Building the Kantorovich potential of four electrons on 8 sites of a diamond lattice

A finite lattice model has four electrons, at most one per site. With coordinates in units of 1/√3, the sites are A (3,1,0), B (0,0,1), C (4,0,1), D (2,2,1), E (1,1,2), F (5,1,2), G (3,3,2), H (4,2,3). The Coulomb pair energy 120/r is rounded to w = 120, 73, 63, 52, 48, 42, 40 at squared distances r² = 1, 8/3, 11/3, 16/3, 19/3, 8, 9. The mean occupations are ρ = A 0.5, B 0.3, C 0.3, D 0.9, E 0.5, F 0.2, G 0.9, H 0.4. A plan is a mixture of configurations (lists of occupied sites) with these means, and V is the least mean repulsion of any plan. No quantum state with these occupations has less.

The pair energies are
   B   C   D   E   F   G   H
A 63 120 120  73  73  73  63
B     52  73 120  40  48  42
C         73  63 120  63  73
D            120  63 120  73
E                 52  73  63
F                     73 120
G                        120

Given any potential u on the sites, call a configuration's repulsion minus its sum of u its net energy. If c is the lowest of the 70 net energies, averaging gives V ≥ c + Σ u_i ρ_i. Start from the Hartree potential Σ_{j≠i} w_ij ρ_j, rounded: u = A 305, B 241, C 283, D 314, E 301, F 281, G 277, H 295. The lowest are AEFG, BCDH, with c = 417 − 305 − 301 − 281 − 277 = −747, so V ≥ −747 + 1166.3 = 419.3.

If every lowest configuration has at most k electrons in a set S, but ρ(S) > k, raising u on S by δ gains δ(ρ(S) − k), until a fuller configuration ties. Each step scans many sets for an S with a large gain. It lists the configurations that are lowest, then one that ties with them soonest and its present net energy.
1. S = DG has ρ = 1.8 but gets 1 from AEFG, BCDH. BDFG has 2 there, at 417 − 241 − 314 − 281 − 277 = −696, so δ = 51. Now u = (305, 241, 283, 365, 301, 281, 328, 295), c = −798, V ≥ 460.1.
2. S = ADGH has ρ = 2.7 but gets 2 from AEFG, BCDH, BDFG. ABDH has 3 there, at 434 − 305 − 241 − 365 − 295 = −772, so δ = 26. Now u = (331, 241, 283, 391, 301, 281, 354, 321), c = −850, V ≥ 478.3.
3. S = DE has ρ = 1.4 but gets 1 from ABDH, AEFG, BCDH, BDFG. ADEH has 2 there, at 512 − 331 − 391 − 301 − 321 = −832, so δ = 18. Now u = (331, 241, 283, 409, 319, 281, 354, 321), c = −868, V ≥ 485.5.
4. S = ACDG has ρ = 2.6 but gets 2 from ABDH, ADEH, AEFG, BCDH, BDFG. BCDG has 3 there, at 429 − 241 − 283 − 409 − 354 = −858, so δ = 10. Now u = (341, 241, 293, 419, 319, 281, 364, 321), c = −888, V ≥ 491.5.
5. S = GH has ρ = 1.3 but gets 1 from ABDH, ADEH, AEFG, BCDG, BCDH, BDFG. AEGH has 2 there, at 465 − 341 − 319 − 364 − 321 = −880, so δ = 8. Now u = (341, 241, 293, 419, 319, 281, 372, 329), c = −896, V ≥ 493.9.
6. S = ABDEG has ρ = 3.1 but gets at most 3 from ABDH, ADEH, AEFG, AEGH, BCDG, BCDH, BDFG. ABDG has 4 there, at 497 − 341 − 241 − 419 − 372 = −876, so δ = 20. Now u = (361, 261, 293, 439, 339, 281, 392, 329), c = −956, V ≥ 495.9.
7. S = DEG has ρ = 2.3 but gets at most 2 from ABDG, ABDH, ADEH, AEFG, AEGH, BCDG, BDFG. ADEG has 3 there, at 579 − 361 − 439 − 339 − 392 = −952, so δ = 4. Now u = (361, 261, 293, 443, 343, 281, 396, 329), c = −964, V ≥ 497.1.
8. S = DGH has ρ = 2.2 but gets at most 2 from ABDG, ADEG, ADEH, AEFG, AEGH, BCDG, BDFG. ADGH has 3 there, at 569 − 361 − 443 − 396 − 329 = −960, so δ = 4. Now u = (361, 261, 293, 447, 343, 281, 400, 333), c = −972, V ≥ 497.9.
9. S = CDEFGH has ρ = 3.2 but gets at most 3 from ABDG, ADEG, ADEH, ADGH, AEGH, BCDG, BDFG. CDEG has 4 there, at 512 − 293 − 447 − 343 − 400 = −971, so δ = 1. Now u = (361, 261, 294, 448, 344, 282, 401, 334), c = −975, V ≥ 498.1.

The lowest configurations can now be mixed into ρ, and such a plan attains the bound:
probability | configuration | repulsion | sum of u
0.2 | ADGH | 120 + 73 + 63 + 120 + 73 + 120 = 569 | 1544
0.2 | BDFG | 73 + 40 + 48 + 63 + 120 + 73 = 417 | 1392
0.2 | CDEG | 73 + 63 + 63 + 120 + 120 + 73 = 512 | 1487
0.1 | ADEG | 120 + 73 + 73 + 120 + 120 + 73 = 579 | 1554
0.1 | ADEH | 120 + 73 + 63 + 120 + 73 + 63 = 512 | 1487
0.1 | AEGH | 73 + 73 + 63 + 73 + 63 + 120 = 465 | 1440
0.1 | BCDG | 52 + 73 + 48 + 73 + 63 + 120 = 429 | 1404
Hence V = 0.2·569 + 0.2·417 + 0.2·512 + 0.1·579 + 0.1·512 + 0.1·465 + 0.1·429 = 498.1, which is 84.68 below the mean field, Σ_{i<j} w_ij ρ_i ρ_j = 582.78. Relative to that 84.68, the gap was 93% initially, 23% after step 2, 5.0% after step 5, 1.2% after step 7 and 0.24% after step 8.

An error in the potential leaves the bound valid, at this price:
change | a lowest configuration | change in c | change in Σ u_i ρ_i | loss
u_D + 5 | ADEG | −5 | 4.5 | 0.5
u_D − 5 | AEGH | 0 | −4.5 | 4.5
u_A + 5 | ADEG | −5 | 2.5 | 2.5
u_A − 5 | BCDG | 0 | −2.5 | 2.5
u_H + 5 | ADEH | −5 | 2 | 3
u_H − 5 | ADEG | 0 | −2 | 2
u_C + 5 | BCDG | −5 | 1.5 | 3.5
u_C − 5 | ADEG | 0 | −1.5 | 1.5